Local-energy lower bounds in the ³Pᵉ sector of charges −1, −1, +3 with masses 1, 1, 3

Particles 1, 2 and 3 have charges −1, −1, +3 and masses 1, 1, 3, and move in continuous space. The first two are identical, with spin ½. With ħ = 1,
H = p₁²/2 + p₂²/2 + p₃²/6 − 3/r₁ − 3/r₂ + 1/r₁₂,
where r₁ and r₂ are measured from particle 3 and p₃ = −p₁ − p₂.
The ³Pᵉ sector has L = 1, even parity and antisymmetry in the positions of 1 and 2. It has no s orbitals, so its continuum starts at E∞ = −0.84375, the 2p energy of the pair (1, 3), whose reduced mass is 0.75. Bound the bottom E₁ of its spectrum from below without knowing any higher level, with gaps relative to the binding energy B = E∞ − E₁.

Bounds and the final range are rounded outwards (lower ends down, upper ends up). Gaps come from the printed numbers.

Barta's inequality. Every function of the sector with L_z = 1 is A times a function of r₁, r₂, r₁₂, with wⱼ = xⱼ + iyⱼ and A = w₁z₂ − z₁w₂. Take φ = N exp(−S) with N = A, which needn't be normalizable. Writing ψ = φf gives ⟨H⟩ = ∫ |φ|² Σᵢ|∇ᵢf|²/(2mᵢ) + ⟨Hφ/φ⟩, so E₁ is at least the infimum of the local energy Hφ/φ = V + Σᵢ(ΔᵢS − |∇ᵢS|² + 2∇ᵢS·∇ᵢN/N)/(2mᵢ), as the kinetic energy annihilates N. The poles of the potential V cancel if S's slope in each distance is exactly that pair's reduced mass times its attraction, divided by 1 plus the order of N's zero where that pair meets, here 0.75 × 3/2 and −0.5 × 1/2. That gives S₀ = 1.125r₁ + 1.125r₂ − 0.25r₁₂ and, with θᵢ the angle at particle i,
Hφ/φ = −1.75 + 0.28125 cos θ₁ + 0.28125 cos θ₂ − 0.421875 cos θ₃.
This is least on a straight line, since a stationary triangle would need all three cosines' coefficients to share a strict sign. With particle 1, 2 or 3 in the middle it is −2.171875, −2.171875 or −0.765625, so E₁ ≥ −2.171875. Dropping the repulsion and p₃² gives −2.25, which is worse. From above, 145 Hylleraas terms give E₁ ≤ −1.348222, which sets the scale B ≈ 0.5045.

Cubic corrections. Take S = S₀ + P/(ℓ² + r₁² + r₂²) with ℓ = 4, where the cubic P leaves those slopes unchanged wherever two particles meet. Hφ/φ is concave in P, so the best P solves a convex problem. Its terms were dropped one at a time, always the one least missed on a sample of triangles. The table admits them in the reverse order, and gives the best bound so far:
term added | E₁ ≥ | gap/B
r₁₂² | −2.171875 | 1.6
(r₁³ + r₂³) | −1.779 | 0.85
(r₁ + r₂)(r₁r₂ − r₁₂²) | −1.64 | 0.58
[r₁r₂(r₁ + r₂ − r₁₂) + r₁₂(r₁² + r₂²)/2] | −1.637 | 0.57
r₁₂³ | −1.518 | 0.34
(r₁² + r₂²) | −1.49 | 0.28
With all the terms, ℓ = 0.7 gives −1.551, ℓ = 2 gives −1.508, ℓ = 9 gives −1.553 and ℓ = 20 gives −1.738.

Certificates. Clearing denominators turns Hφ/φ − E into a polynomial of degree 11, and its Bernstein coefficients are checked to be nonnegative on boxes of size and shape that cover all triangles, however large. With P's coefficients rounded, which can cost a little,
P = 1.3r₁₂² − 0.54(r₁³ + r₂³) proves E₁ ≥ −1.798;
P = 1.2r₁₂² − 0.27(r₁³ + r₂³) − 0.068(r₁ + r₂)(r₁r₂ − r₁₂²) proves E₁ ≥ −1.656;
P = 0.598(r₁² + r₂²) + 0.937r₁₂² − 0.452(r₁³ + r₂³) − 0.158r₁₂³ − 0.262(r₁ + r₂)(r₁r₂ − r₁₂²) + 0.3[r₁r₂(r₁ + r₂ − r₁₂) + r₁₂(r₁² + r₂²)/2] proves E₁ ≥ −1.492. On a few triangles, the local energy of S₀ compares as follows with that for the last P, whose three parts use the unrounded slopes:
r₁, r₂, r₁₂ | Hφ/φ for S₀ | S's three slopes | V | terms linear in S | quadratic term | Hφ/φ
1, 2, 1 | −2.17 | 1.13, 1.01, −0.101 | −3.500 | 3.946 | −1.924 | −1.478
1, 2, 3 | −0.77 | 1.15, 1.05, 0.0463 | −4.17 | 4.47 | −1.32 | −1.02
2, 10, 10 | −1.49 | 1.17, 0.580, 0.115 | −1.700 | 1.754 | −1.256 | −1.202
3, 4, 5 | −1.36 | 0.978, 0.810, 0.140 | −1.55 | 1.39 | −1.27 | −1.43
4, 5, 1 | −2.17 | 0.996, 0.839, −0.140 | −0.35 | 0.57 | −1.45 | −1.23
6, 8, 10 | −1.36 | 0.935, 0.703, 0.141 | −0.78 | 0.63 | −1.09 | −1.24

What holds the cubic bound down at ℓ = 4. The dual optimum (uncertified) is a distribution over the triangles where Hφ/φ is least, here with r₁ ≤ r₂. Each row merges nearby triangles and shows the heaviest:
weight | r₁, r₂, r₁₂
63% | 2.70, 2.71, 4.26
23% | 1.10, 1.48, 0.38 (flat)
13% | infinitely large, as ≈ 0 : 1.00 : 1.00 (flat)
1% | 0.01, 2.34, 2.33 (flat)
< 1% | all others

Higher degrees. Take S = S₀ + P/(ℓ² + r₁² + r₂²)ⁿ, with P of degree 2n + 1 and ℓ from a coarse scan:
n | coefficients | ℓ | E₁ ≥ | gap/B | seconds
1 | 6 | 4 | −1.49 | 0.28 | 0.3
2 | 23 | 3 | −1.364 | 0.031 | 1
3 | 55 | 2 | −1.35084 | 0.0052 | 10
4 | 106 | 2 | −1.348648 | 8.4e-4 | 40
So −1.348648 ≤ E₁ ≤ −1.348222. The binding energy lies between 0.504472 and 0.504898.